Which excitation classes a density-matrix bound needs: FSC⁻ with C–S at 2.2 Å, (6e, 6o)

The model geometry is Cs, with these bond lengths in Å: C–S 1.54; S–F 2.01. Angle: F–S–C 125°. From there C–S is set to 2.2 Å, the pieces moving rigidly. H is the Coulomb Hamiltonian of 6 electrons in the 6 natural orbitals of a ¹A′ CASSCF/cc-pVDZ solution, with 13 inner orbitals (11 a′, 2 a″) kept full. This finite model is defined by its integrals in double precision, and its lower bounds say nothing about the continuum.

Orbitals (Cs labels; main atomic weights):
1 (a′): σ(C–S); S 3p 59%, C 2p 39%
2 (a″): π(C–S); S 3p 78%, C 2p 21%
3 (a′): in-plane π(C–S); C 2p 53%, S 3p 32%
4 (a′): in-plane π*(C–S); C 2p 47%, S 3p 40%
5 (a″): π*(C–S); C 2p 77%, S 3p 21%
6 (a′): σ*(C–S); C 2p 55%, S 3p 35%

The determinant Φ with occupations |222000⟩ lies at −534.5297 hartree. E is H's lowest singlet eigenvalue, in millihartree (mEh) from there, and −E will be called the correlation energy. If operators are sorted by whether each index is filled or empty in Φ, which classes tighten the lower bound?

Energy bounds are rounded outwards (lower ones down, upper ones up). The gaps and percentages that follow come from the printed numbers.

⟨H⟩ is linear in the one- and two-electron density matrices (the moments), so its minimum under conditions that every state obeys is a lower bound, here certified in interval arithmetic. The minimizing moments are called the optimum. With annihilators a, occupations n = a†a and their total N, ⟨B†B⟩ ≥ 0 for any linear combination B of monomials aa (D), a†a† (Q) or a†a (G). For aaa (T1) or a†aa (T2), the three-electron terms cancel in ⟨B†B + BB†⟩ ≥ 0. The moments are spin-invariant, and obey the sum rules ⟨X(N − 6)⟩ = ⟨XS_z⟩ = 0 for X = 1 or a†a.

Full CI (95 ¹A′ functions) gives a state Ψ with the leading weights |222000⟩ 0.768, |220200⟩ 0.077, |211110⟩ 0.041, |202020⟩ 0.022, |112011⟩ 0.020, |121101⟩ 0.019 and occupations 1.901, 1.852, 1.731, 0.263, 0.154, 0.099. Ψ proves E ≤ −168.82 and is numerically exact, so a lower bound's gap to that is its own slack. DQG gives E ≥ −182.97 in 0.07 s, a gap of 14.15 mEh, or 8.4% of the correlation energy.

Write o for an annihilator on the filled orbitals 1, 2 and 3, and v for one on the empty 4, 5 and 6. The column Φ has ⟨B†B⟩, or ⟨B†B + BB†⟩, in Φ for a monomial B on distinct spin orbitals. Moments are uncertified. Barring one class of monomials from the B of DQG gives:
class | monomials | Φ | E ≥ without it | factor on the gap
oo (D) | C(6,2) = 15 | 1 | −187.19 | ×1.30
ov (D) | 6×6 = 36 | 0 | −184.20 | ×1.09
vv (D) | C(6,2) = 15 | 0 | −187.98 | ×1.35
o†o† (Q) | C(6,2) = 15 | 0 | −186.93 | ×1.28
o†v† (Q) | 6×6 = 36 | 0 | −184.25 | ×1.09
v†v† (Q) | C(6,2) = 15 | 1 | −186.54 | ×1.25
o†o (G) | 6×6 = 36 | 0 | −284.5 | ×8.18
o†v (G) | 6×6 = 36 | 0 | −1133 | ×68.1
v†o (G) | 6×6 = 36 | 1 | −1101 | ×65.9
v†v (G) | 6×6 = 36 | 0 | −376 | ×14.6

Without vv, the optimum violates D, for example on orbitals 3 [in-plane π(C–S)] and 4 [in-plane π*(C–S)]. Take B₁ = a₃↓a₃↑ and B₂ = a₄↓a₄↑.
rounded mean of | Ψ | optimum
B₁†B₁ = n₃↑n₃↓ | 0.830 | 0.793
B₂†B₂ = n₄↑n₄↓ | 0.097 | 0.088
B₁†B₂ = a†₃↑a†₃↓a₄↓a₄↑ | −0.275 | −0.304
In the last column the cross term's size exceeds the Cauchy–Schwarz limit √(0.793×0.088) = 0.264. For B = B₁ + 3B₂, ⟨B†B⟩ = 0.793 + 9×0.088 − 6×0.304 = −0.239, against 0.053 in Ψ.

Without o†o†, the optimum violates Q, for example on orbitals 2 [π(C–S)] and 5 [π*(C–S)]. Take B₁ = a†₅↑a†₅↓ and B₂ = a†₂↑a†₂↓.
rounded mean of | Ψ | optimum
B₁†B₁ = (1−n₅↑)(1−n₅↓) = 1 − n₅↑ − n₅↓ + n₅↑n₅↓ | 0.885 | 0.855
B₂†B₂ = (1−n₂↑)(1−n₂↓) = 1 − n₂↑ − n₂↓ + n₂↑n₂↓ | 0.036 | 0.025
B₁†B₂ = a₅↓a₅↑a†₂↑a†₂↓ = a†₂↑a†₂↓a₅↓a₅↑ | −0.156 | −0.200
In the last column the cross term's size exceeds the Cauchy–Schwarz limit √(0.855×0.025) = 0.146. For B = B₁ + 4B₂, ⟨B†B⟩ = 0.855 + 16×0.025 − 8×0.200 = −0.345, against 0.213 in Ψ.

Without o†v, the optimum violates G, for example on orbitals 1 [σ(C–S)], 3 [in-plane π(C–S)], 4 [in-plane π*(C–S)] and 6 [σ*(C–S)]. Take B₁ = a†₄↑a₃↑, B₂ = a†₃↓a₄↓ and B₃ = a†₁↑a₆↑.
rounded mean of | Ψ | optimum
B₁†B₁ = n₃↑(1−n₄↑) = n₃↑ − n₃↑n₄↑ | 0.854 | 0.627
B₂†B₂ = (1−n₃↓)n₄↓ = n₄↓ − n₃↓n₄↓ | 0.120 | 0.328
B₃†B₃ = (1−n₁↑)n₆↑ = n₆↑ − n₁↑n₆↑ | 0.044 | 0.323
B₁†B₂ = a†₃↑a₄↑a†₃↓a₄↓ = a†₃↑a†₃↓a₄↓a₄↑ | −0.275 | −0.456
B₁†B₃ = a†₃↑a₄↑a†₁↑a₆↑ = −a†₁↑a†₃↑a₆↑a₄↑ | −0.040 | −0.434
B₂†B₃ = a†₄↓a₃↓a†₁↑a₆↑ = −a†₁↑a†₄↓a₆↑a₃↓ | 0.024 | −0.018
For B = B₁ + B₂ + B₃, the last column gives ⟨B†B⟩ = 0.627 + 0.328 + 0.323 − 2×0.456 − 2×0.434 − 2×0.018 = −0.538, against 0.436 in Ψ.

Now add one three-index class to DQG. An eigenvalue is the least value of a condition's mean square over B with coefficients of norm 1, here at the DQG optimum (– if above −10⁻⁵).
class | monomials | Φ | eigenvalue | E ≥ | gap closed
ooo (T1) | C(6,3) = 20 | 1 | – | −182.97 | 0%
oov (T1) | C(6,2)×6 = 90 | 0 | −0.014 | −181.30 | 12%
ovv (T1) | 6×C(6,2) = 90 | 0 | −0.011 | −181.70 | 9.0%
vvv (T1) | C(6,3) = 20 | 1 | – | −182.97 | 0%
o†oo (T2) | 6×C(6,2) = 90 | 0 | −0.00071 | −182.96 | 0.1%
o†ov (T2) | 6×6×6 = 216 | 0 | −0.017 | −180.18 | 20%
o†vv (T2) | 6×C(6,2) = 90 | 1 | – | −182.97 | 0%
v†oo (T2) | 6×C(6,2) = 90 | 1 | – | −182.97 | 0%
v†ov (T2) | 6×6×6 = 216 | 0 | −0.018 | −180.23 | 19%
v†vv (T2) | 6×C(6,2) = 90 | 0 | −0.0010 | −182.95 | 0.1%

Within o†ov, the DQG optimum violates T2, for example on orbitals 2 [π(C–S)], 3 [in-plane π(C–S)] and 5 [π*(C–S)]. For B = a†₃↓a₅↑a₂↑ (braces are anticommutators), {B†, B} = n₂↑(1−n₃↓)n₅↑ + (1−n₂↑)n₃↓(1−n₅↑) = n₃↓ − n₂↑n₃↓ + n₂↑n₅↑ − n₃↓n₅↑ has the mean 0.006 in Ψ, but −0.003 in that optimum. Alone, this inequality gives E ≥ −182.95, closing 0.1% of the gap.

Two classes in the same B also bring their cross terms. The best six of the 21 pairs within T1 or T2:
pair | their separate shares | E ≥ | gap closed
o†ov with v†ov | 20% and 19% | −178.90 | 29%
o†ov with v†vv | 20% and 0.1% | −179.43 | 25%
o†oo with v†ov | 0.1% and 19% | −179.53 | 24%
o†vv with v†ov | 0% and 19% | −179.55 | 24%
oov with ovv | 12% and 9.0% | −179.67 | 23%
v†ov with v†vv | 19% and 0.1% | −179.75 | 23%

Across o†ov and v†ov, the DQG optimum violates T2, for example on orbitals 2 [π(C–S)], 3 [in-plane π(C–S)], 4 [in-plane π*(C–S)] and 5 [π*(C–S)]. Take B₁ = a†₄↓a₅↑a₃↑, B₂ = a†₄↓a₄↑a₂↑ and B₃ = a†₂↓a₅↑a₂↑.
rounded mean of | Ψ | DQG
{B₁†, B₁} = n₃↑(1−n₄↓)n₅↑ + (1−n₃↑)n₄↓(1−n₅↑) = n₄↓ − n₃↑n₄↓ + n₃↑n₅↑ − n₄↓n₅↑ | 0.12379 | 0.14678
{B₂†, B₂} = n₂↑n₄↑(1−n₄↓) + (1−n₂↑)(1−n₄↑)n₄↓ | 0.03890 | 0.04642
{B₃†, B₃} = n₂↑(1−n₂↓)n₅↑ + (1−n₂↑)n₂↓(1−n₅↑) | 0.01834 | 0.02503
{B₁†, B₂} = [(1−n₄↓) + n₄↓]a†₃↑a†₅↑a₄↑a₂↑ = a†₃↑a†₅↑a₄↑a₂↑ | −0.05953 | −0.08042
{B₁†, B₃} = [n₅↑ + (1−n₅↑)]a†₂↓a†₃↑a₄↓a₂↑ = a†₂↓a†₃↑a₄↓a₂↑ | 0.00528 | 0.00347
{B₂†, B₃} = −[n₂↑ + (1−n₂↑)]a†₂↓a†₄↑a₅↑a₄↓ = −a†₂↓a†₄↑a₅↑a₄↓ | 0.00103 | 0.00731
For B = 3B₁ + 5B₂ − 2B₃, the last column gives ⟨B†B + BB†⟩ = 9×0.14678 + 25×0.04642 + 4×0.02503 − 30×0.08042 − 12×0.00347 − 20×0.00731 = −0.01880, against 0.29011 in Ψ. Alone, this 3×3 block gains next to nothing.

Across o†ov and v†vv, the DQG optimum violates T2, for example on orbitals 1 [σ(C–S)], 4 [in-plane π*(C–S)], 5 [π*(C–S)] and 6 [σ*(C–S)]. Take B₁ = a†₅↓a₆↑a₅↑, B₂ = a†₄↓a₆↑a₄↑ and B₃ = a†₁↓a₆↑a₁↑.
rounded mean of | Ψ | DQG
{B₁†, B₁} = n₅↑(1−n₅↓)n₆↑ + (1−n₅↑)n₅↓(1−n₆↑) = n₅↓ − n₅↑n₅↓ + n₅↑n₆↑ − n₅↓n₆↑ | 0.031 | 0.037
{B₂†, B₂} = n₄↑(1−n₄↓)n₆↑ + (1−n₄↑)n₄↓(1−n₆↑) | 0.026 | 0.029
{B₃†, B₃} = n₁↑(1−n₁↓)n₆↑ + (1−n₁↑)n₁↓(1−n₆↑) | 0.009 | 0.005
{B₁†, B₂} = [n₆↑ + (1−n₆↑)]a†₄↓a†₅↑a₅↓a₄↑ = a†₄↓a†₅↑a₅↓a₄↑ | −0.020 | −0.034
{B₁†, B₃} = [n₆↑ + (1−n₆↑)]a†₁↓a†₅↑a₅↓a₁↑ = a†₁↓a†₅↑a₅↓a₁↑ | 0.004 | 0.007
{B₂†, B₃} = [n₆↑ + (1−n₆↑)]a†₁↓a†₄↑a₄↓a₁↑ = a†₁↓a†₄↑a₄↓a₁↑ | 0.003 | 0.007
For B = B₁ + B₂ − B₃, the last column gives ⟨B†B + BB†⟩ = 0.037 + 0.029 + 0.005 − 2×0.034 − 2×0.007 − 2×0.007 = −0.025, against 0.012 in Ψ. Alone, this 3×3 block gives E ≥ −182.54, closing 3.0% of the gap.

From the best pair, classes are added according to the eigenvalue that they expose at the last optimum.
added | eigenvalue | spin-adapted operators | E ≥ | gap over −E | DQG gap closed | seconds
o†ov, v†ov | −0.020 | 162 | −178.90 | 6.0% | 29% | 0.2
v†oo | −0.0088 | 198 | −178.07 | 5.5% | 35% | 0.3
v†vv | −0.0072 | 234 | −175.38 | 3.9% | 54% | 0.4
o†vv | −0.0056 | 270 | −173.25 | 2.6% | 69% | 0.4
o†oo | −0.0027 | 306 | −172.24 | 2.0% | 76% | 0.5
ooo, oov, ovv, vvv | not calculated | 396 | −172.23 | 2.0% | 76% | 0.4

With 41% of the operators, o†ov and v†ov bring 38% of what all of T1 and T2 bring.